Classical spins with pseudo-dipolar and Dzyaloshinskii–Moriya terms on the diamond lattice, with J₁, P₁ and D₁

The infinite diamond lattice has sites (0,0,0), (1,1,1), repeated with periods (2,2,0), (2,0,2) and (0,2,2), with metric R² = x² + y² + z². Each site has a classical unit vector S in three dimensions, and each pair of class 1 has the energy J₁ S·S′ + P₁(n·S)(n·S′) + D₁ n·(S×S′). For the separation (x, y, z) from S to S′, n is the shortest integer vector along it.

class | R² | example | pairs per site
1 | 3 | (0,0,0) to (1,1,1) | 2

Bound the ground-state energy per site, E₀, for (J₁, P₁, D₁) = (6, 1, −2), (2, −1, 1), (−1, −1, 1) and (−1, 1, −3).

Decimal bounds are rounded outwards (lower ones down, upper ones up). Gaps come from the printed bounds.

The Luttinger–Tisza method relaxes |S| = 1 on every site to ⟨|S|²⟩ = 1 on average. The energy is then a quadratic form in Fourier modes, so E₀ ≥ min λ(k), where λ is the lowest eigenvalue of Λ = ½ Σ M e^(ik·r), summed over the separations r from one sublattice to another, with M the matrix of a bond S·MS′. Here k·r = ux + vy + wz, and the sublattices are those of (0,0,0) and (1,1,1). The nonzero upper entries are
Λ(1x,2x) = Λ(1y,2y) = Λ(1z,2z) = 2J₁(cos u cos v cos w − i sin u sin v sin w) + 2P₁(cos u cos v cos w − i sin u sin v sin w)
Λ(1x,2y) = 2P₁(i cos u cos v sin w − sin u sin v cos w) + 2D₁(i cos u cos v sin w − sin u sin v cos w)
Λ(1x,2z) = 2P₁(i cos u sin v cos w − sin u cos v sin w) − 2D₁(i cos u sin v cos w − sin u cos v sin w)
Λ(1y,2x) = 2P₁(i cos u cos v sin w − sin u sin v cos w) − 2D₁(i cos u cos v sin w − sin u sin v cos w)
Λ(1y,2z) = −2P₁(cos u sin v sin w − i sin u cos v cos w) − 2D₁(cos u sin v sin w − i sin u cos v cos w)
Λ(1z,2x) = 2P₁(i cos u sin v cos w − sin u cos v sin w) + 2D₁(i cos u sin v cos w − sin u cos v sin w)
Λ(1z,2y) = −2P₁(cos u sin v sin w − i sin u cos v cos w) + 2D₁(cos u sin v sin w − i sin u cos v cos w)

Symmetric points of the zone, with some exact eigenvalues, are:
k₁ = (0°, 0°, 0°): −2J₁ − 2P₁ (×3), 2J₁ + 2P₁ (×3)
k₂ = (90°, 0°, 0°): −2P₁ − 2D₁, 2P₁ − 2D₁, 0 (×2), 2D₁ − 2P₁, 2P₁ + 2D₁
k₃ = (90°, 45°, 0°)
k₄ = (45°, 45°, 45°): J₁ − P₁, P₁ − J₁, and four more

For (6, 1, −2), the largest singular value of M is 9 in class 1, so term by term E₀ ≥ −2·9 = −18.
In floating point, λ = −14, −6, −4.4721, −8.7178 at the symmetric points. The least found is −14.5996, at k = (9.7°, 9.7°, 9.7°). A grid of N steps along each reciprocal period misses at most B(2π/N)²/8, where B sums bounds on Λ's second derivatives in those phases. With B = 99/8, the grids N = 8, 64, 8192 (refined only where needed, in interval arithmetic) have the least λ = −14.5849, −14.5996, −14.5996, and so prove E₀ ≥ −15.54, −14.615, −14.5997, in 6 s.
Collinear spins with periods (2,2,0), (2,0,2), (0,2,2), pointing along [1,0,0] at (0,0,0); [−1,0,0] at (1,1,1), have energies per site, coupling by coupling, of (−12, −2, 0) and E = −14. Coplanar spins at azimuth k·r + φ on the site at r (one φ for each sublattice), with k = (−9.7°, −9.7°, 9.7°), φ = (0°, −179.2°), all at polar angle 90° (as whenever none is given), turning right-handedly about (1,1,−1) and averaged over a common phase, have energies (−11.4923, −1.9759, −1.1314) and E ≤ −14.5996. So −14.5997 ≤ E₀ ≤ −14.5996. Relative to the size of the upper bound, the gaps were 23% (terms) and 0.00068% (Luttinger–Tisza, all from the grid and rounding).

For (2, −1, 1), the largest singular value of M is √7 in class 1, so term by term E₀ ≥ −2·√7 ≥ −5.30.
Here λ = −2, −4, −2.8284, −3 at the symmetric points. The least found is −4, at k₂. With B = 27/8, the grids N = 8, 64, 8192 each have the least λ = −4, and so prove E₀ ≥ −4.27, −4.0041, −4.0001, in 0.7 s.
Coplanar spins with periods (2,0,2), (2,0,−2), (0,4,0), pointing along [1,0,0] at (0,0,0); [0,0,1] at (1,1,1); [−1,0,0] at (2,2,0); [0,0,−1] at (3,3,1), have energies (0, −2, −2) and E = −4. So −4.0001 ≤ E₀ ≤ −4. The gaps were 33% (terms) and 0.0025% (Luttinger–Tisza, all from the grid and rounding).

For (−1, −1, 1), the largest singular value of M is 4 in class 1, so term by term E₀ ≥ −2·4 = −8.
Here λ = −4, −4, −2.8284, −3.4641 at the symmetric points. The least found is −4.6188, at k = (35.3°, 0°, 0°). With B = 9/2, the grids N = 8, 64, 8192 have the least λ = −4.5970, −4.6183, −4.6188, and so prove E₀ ≥ −4.95, −4.6238, −4.6189, in 4 s. The eigenvector there is elliptical, with axis ratio 0.71 on the first sublattice.
Coplanar spins, optimized in the 8-site cell with periods (2,0,2), (0,2,2), (4,6,−6) (directions not listed), have energies (−1.58087, −1.90867, −1.08519) and E ≤ −4.5747. Coplanar spins with k = (−18.5°, −18.5°, −18.5°), φ = (0°, −4.6°), turning right-handedly about (1,1,1) and averaged over a common phase, have energies (−1.7053, −1.9414, −0.9588) and E ≤ −4.6055. So −4.6189 ≤ E₀ ≤ −4.6055. The gaps were 74% (terms) and 0.29% (Luttinger–Tisza).

For (−1, 1, −3), the largest singular value of M is √28 in class 1, so term by term E₀ ≥ −2·√28 ≥ −10.59.
Here λ = 0, −8, −6.3246, −5.2915 at the symmetric points. The least found is −8, at k₂. With B = 27/4, the grids N = 8, 64, 8192 each have the least λ = −8, and so prove E₀ ≥ −8.53, −8.0082, −8.0001, in 0.7 s.
Coplanar spins with periods (2,0,2), (2,0,−2), (0,4,0), pointing along [−1,0,0] at (0,0,0); [0,0,1] at (1,1,1); [1,0,0] at (2,2,0); [0,0,−1] at (3,3,1), have energies (0, −2, −6) and E = −8. So −8.0001 ≤ E₀ ≤ −8. The gaps were 32% (terms) and 0.0013% (Luttinger–Tisza, all from the grid and rounding).